Testing whether energies add for a sextic single well

A particle on the line has H = −d²/dx² + V with V = 4x⁶ + 2x (ħ²/2m = 1). E₀ is its lowest energy. Let e₁ and e₂ be the corresponding energies with V replaced by V₁ = 2x⁶ + 2x and by V₂ = 2x⁶. Prove or refute the claim E₀ ≥ e₁ + e₂.

Bounds are rounded outwards (lower ones down, upper ones up). Percentages and bounds on e₁ + e₂ come from the rounded numbers as printed.

Adding the two Hamiltonians counts the kinetic energy twice, so the claim is not automatic. For real W(x), integrating ‖ψ′ + Wψ‖² by parts gives H = A†A + U, with A = d/dx + W and U = V + W′ − W². As A†A ≥ 0, H ≥ inf U, and a number lies under U if the difference can be written with no negative term.

For V₁. With W = kx³ + bx + a, U = (2 − k²)x⁶ − 2bkx⁴ − 2akx³ + (3k − b²)x² + (2 − 2ab)x + b − a², and inf U is largest near a = 0.447, b = 1.26 and k = 0.937. For W = 5x³/6 + 5x/4 + 1/2,
  W′ = 5x²/2 + 5/4 and W² = 25x⁶/36 + 25x⁴/12 + 5x³/6 + 25x²/16 + 5x/4 + 1/4
  U = 47x⁶/36 − 25x⁴/12 − 5x³/6 + 15x²/16 + 3x/4 + 1
  U − 979/1152 = (x + 1/2)²[(47/36)(x² − x/2 − 3/5)² + (49/360)(x − 67/98)² + 493/7350] + x²/64 ≥ 0
so e₁ ≥ 979/1152 > 0.84.

For V₂. With W = bx³ + ax, U = (2 − b²)x⁶ − 2abx⁴ + (3b − a²)x² + a, and inf U is largest near a = 1.28 and b = 0.817. For W = 3x³/4 + 5x/4,
  W′ = 9x²/4 + 5/4 and W² = 9x⁶/16 + 15x⁴/8 + 25x²/16
  U = 23x⁶/16 − 15x⁴/8 + 11x²/16 + 5/4
  U − 5/4 = 23x⁶/16 − 15x⁴/8 + 11x²/16 = (23/16)x²(x² − 15/23)² + 7x²/92 ≥ 0
so e₂ ≥ 5/4 = 1.25.

For V. Take ψ = φ = e^(−3(x + 1/4)²/2), so that ψ′/φ = −3x − 3/4. Averaging over the normalized φ², x is Gaussian with mean −1/4 and variance 1/6, so ⟨x⟩ = −1/4, ⟨x²⟩ = 11/48 and ⟨x⁶⟩ = 5809/36864. Then
  kinetic = ⟨9x² + 9x/2 + 9/16⟩ = 33/16 − 9/8 + 9/16 = 3/2
  potential = ⟨4x⁶ + 2x⟩ = 5809/9216 − 1/2 = 1201/9216
and E₀ ≤ 3/2 + 1201/9216 = 15025/9216 < 1.64.

So E₀ ≤ 1.64 < 2.09 ≤ e₁ + e₂, and the claim is false. Numerically (uncertified) e₁ ≈ 1.098, e₂ ≈ 1.361 and E₀ ≈ 1.430, so the sum is off by 42% of the zero-point energy (2.44).